Two-photon Rabi model with a Kerr term: can a converged truncation be trusted?

A doublet (σz = ±1, σ₊ = σ₋† = |↑⟩⟨↓|) couples to an untruncated oscillator a. In units of a's quantum,
H = a†a + 10σz + 0.0001a†²a² + 0.51(a² + a†²)(σ₊ + σ₋).
Among the states that H connects to |1,↓⟩ (one quantum), the lowest level seems to settle when a few are kept. Is that plateau the sector's ground energy?

Bounds are rounded outwards (lower ones down, upper ones up). Gaps and percentages come from the printed numbers, and the percentage for the plateau is rounded up.

a²σ₊ annihilates |1,↓⟩, and a†²σ₊ and a†²σ₋ alternately generate |1,↓⟩, |3,↑⟩, |5,↓⟩, |7,↑⟩, |9,↓⟩, …. In this chain d(n) = ⟨n|H|n⟩ and β(n) = ⟨n−1|H|n⟩², counting sites from 0.
|4j+1,↓⟩: d(2j) = (4j+1) − 10 + 0.0001(4j+1)(4j) = 0.0016j² + 4.0004j − 9, β(2j) = 0.2601(4j+1)(4j).
|4j+3,↑⟩: d(2j+1) = (4j+3) + 10 + 0.0001(4j+3)(4j+2) = 0.0016j² + 4.002j + 13.0006, β(2j+1) = 0.2601(4j+3)(4j+2).
Thus d = −9, 13.0006, −4.998, 17.0042, −0.9928, 21.011, 3.0156, 25.021, … and β = 0, 1.5606, 5.202, 10.9242, 18.7272, 28.611, 40.5756, 54.621, ….

Cut after sites 1, 2, 3, 4, 6 and 8, the chain gives the upper bounds −9.07070718, −9.07502992, −9.07555799, −9.07561645, −9.07562653 and −9.07562680.

Further along, a flat wave of alternating sign has about this energy:
n | (d(n) + d(n+1))/2 | β(n+1) | β(n+2) | mean d minus both √β
2 | 6.0031 | 10.9242 | 18.7272 | −1.63
4 | 10.0091 | 28.611 | 40.5756 | −1.71
10 | 22.0463 | 131.6106 | 156.06 | −1.92
20 | 42.1723 | 469.7406 | 514.998 | −2.19
40 | 82.6643 | 1770.2406 | 1857.114 | −2.50
100 | 206.0603 | 10665.6606 | 10877.382 | −1.51
200 | 418.1203 | 42137.7606 | 42557.562 | 6.55
400 | 866.2403 | 167505.9606 | 168341.922 | 46.7

For any weight q > 0, a link can lower the energy by at most qψ(n)² + (β/q)ψ(n−1)², by a completed square. So H ≥ diag R, with R(n) = d(n) − q(n) − β(n+1)/q(n+1) and q(0) = 0. The weights q(2j) = 0.5(4j+1) and q(2j+1) = 0.51(4j+3) give, for n ≥ 1,
R(2j) = 0.0016j² + 4.0004j − 9 − 0.5(4j+1) − 0.51(4j+2) = 0.0016j² − 0.0396j − 10.52,
R(2j+1) = 0.0016j² + 4.002j + 13.0006 − 0.51(4j+3) − 0.5202(4j+4) = 0.0016j² − 0.1188j + 9.3898.
So the lowest energy is E ≥ R(24) = −10.7648.

Now keep up to 89 sites exact. Positive Schur pivots on those sites prove each lower bound. With S = d(0) − E ≈ 0.0756:
last site kept | lower (pivots) | upper (chain cut there) | gap/S | time
11 | −10.77 (tail) | −9.07 | 22 | 5 ms
21 | −10.77 (tail) | −9.07 | 22 | 6 ms
35 | −10.72 (tail) | −9.07 | 22 | 8 ms
52 | −10.43 (tail) | −9.07 | 18 | 7 ms
69 | −9.95 (tail) | −9.07 | 12 | 10 ms
88 | −9.0756268180 | −9.0756268179 | 1.3e-9 | 10 ms
(tail): set by the least R further out.

So the plateau is the lowest level, to within 0.00003% of S. The last trial state peaks on site 0, |1,↓⟩, with ⟨a†a⟩ ≈ 1.01 and ⟨σz⟩ ≈ −0.993 (uncertified). The first bound is short by 2234% of S.